A moment hierarchy for spins 1/2 on a trivalent cage of 6 quadrilaterals and 6 hexagons

All 20 sites have spin s = 1/2. H = Σ J Sᵢ·Sⱼ over 30 bonds:
J = 1 on the path 1–2–…–20, 1–16, 1–18, 2–7, 3–6, 4–15, 5–10, 8–19, 9–12, 11–14, 13–20, 17–20
It has 1,048,576 states and 6 site symmetries. Enclose its ground-state energy E₀.

Bounds are rounded outwards (lower ones down, upper ones up). Gaps and percentages come from the printed bounds.

Luttinger–Tisza. The matrix J has det(x − J) = x²(x + 3)(x + 2)(x + 1)(x − 1)(x − 2)(x − 3)(x⁶ − 8x⁴ + 13x² − 3)². Its lowest eigenvalue is −3, so J + μ ⪰ 0 for μ = 3. Then H + ½Σ μSᵢ² is a sum of squares, and E₀ ≥ −½Σ μ s(s+1) = −½(20×3×0.75) ≥ −22.500. With s² instead, unentangled states have ⟨H⟩ ≥ −7.500.

Or split H into solvable pieces and their symmetry images, and add up the minima. S(A) sums the spins on the sites A:
  0.5 S₁·S(2,16,18) ≥ −0.5×(1/2)×(3/2 + 1) = −0.625 [6 images]
  0.5 S₃·S(2,4,6) ≥ −0.5×(1/2)×(3/2 + 1) = −0.625 [6 images]
  0.5 S₄·S(3,5,15) ≥ −0.5×(1/2)×(3/2 + 1) = −0.625 [6 images]
  0.5 S₈·S(7,9,19) ≥ −0.5×(1/2)×(3/2 + 1) = −0.625; likewise S₁₅·S(4,14,16)
Pairs in several pieces get their full J: 2×0.5 = 1 on 1–2, 1–16, 1–18, 3–4, 3–6, 4–15 (and pairs equivalent by symmetry). So E₀ ≥ −6×0.625 − 6×0.625 − 6×0.625 − 2×0.625 = −12.5. Luttinger–Tisza's optimum would make 0.5 S₁·S(2,16,18) ≈ −1.12, below its minimum.

Singlets on 1–18, 2–7, 3–6, 4–15, 5–10, 8–19, 9–12, 11–14, 13–20, 16–17 give E₀ ≤ −10×0.75 = −7.5.

Matrix-product states of spin 0 keeping 10, 30, 100 and 252 multiplets (2 s) certify E₀ ≤ −11.289, −11.351, −11.353 and −11.353. From below, minimize ⟨H⟩ over moments that obey ⟨O†O⟩ ≥ 0 for O in a growing span of operators, and two commutator conditions that any ground state meets. Quadratics are Sᵢ·Sⱼ, Sᵢ×Sⱼ and the symmetric traceless tensors SᵢᵃSⱼᵇ. Gaps are relative to the best trial energy, −11.353:
  the identity and the 20 spins, which is Luttinger–Tisza with the best μ (37 moments, <0.1 s): E₀ ≥ −22.500, gap 98.2%
  + quadratics on the 30 bonds (244 moments, 0.1 s): E₀ ≥ −11.909, gap 4.9%
  + quadratics on 78 pairs within distance 2 (1181 moments, 2 s): E₀ ≥ −11.805, gap 4.0%
  + ⟨[H, Sᵢ·Sⱼ×Sₖ]⟩ = 0 on connected sites (1181 moments, 2 s): E₀ ≥ −11.804, gap 4.0%
  + ⟨[O†, [H, O]]⟩ ≥ 0 on bonds (1181 moments, 1 s): E₀ ≥ −11.686, gap 2.9%
  + Sᵢ(Sⱼ·Sₖ) and Sᵢ·Sⱼ×Sₖ on connected sites (4493 moments, 21 s): E₀ ≥ −11.447, gap 0.83%
So −0.5724 ≤ E₀/20 ≤ −0.5676. Entanglement gains at least −7.5 + 11.353 = 3.853, and the enclosure's width, 0.094, is 2.4% of that.

The quadratics gain 10.695 in reaching −11.805. That bound barely changes without Sᵢ·Sⱼ, falls to −12.094 (3% of the gain lost) without Sᵢ×Sⱼ and barely changes without the tensors.

Uncertified mean ⟨Sᵢ·Sⱼ⟩ in the last relaxation (trial state in brackets), for 51 of the 190 pairs:
  distance 1: −0.343 (−0.338) on 3 pairs like 1–2, −0.406 (−0.402) on 6 pairs like 1–16, −0.386 (−0.383) on 6 pairs like 1–18, −0.375 (−0.373) on 6 pairs like 3–4, −0.409 (−0.407) on 3 pairs like 3–6, −0.366 (−0.360) on 6 pairs like 4–15
  distance 2: 0.174 (0.167) on 6 pairs like 1–3
  distance 3: −0.183 (−0.165) on 6 pairs like 1–4
  distance 4: 0.157 (0.138) on 6 pairs like 1–5
  distance 5: −0.153 (−0.133) on 3 pairs like 1–10
The pieces' gap of 10% arises as the trial state's unrounded correlations give 0.5 S₁·S(2,16,18) ≈ −0.56 against −0.625, 0.5 S₃·S(2,4,6) ≈ −0.58 against −0.625, 0.5 S₄·S(3,5,15) ≈ −0.57 against −0.625 and 0.5 S₈·S(7,9,19) ≈ −0.54 against −0.625.

With ⟨H⟩ at most the trial energy, quadratics and commutators certify that in any ground state ⟨Sᵢ·Sⱼ⟩, averaged over the 3 pairs like 1–2, is in [−0.49, −0.159], out of [−0.75, 0.25]. Likewise S(S+1) ≤ 3.6, so the total spin is at most 1. As no loop is frustrated, Lieb–Mattis does better, and gives exactly 0.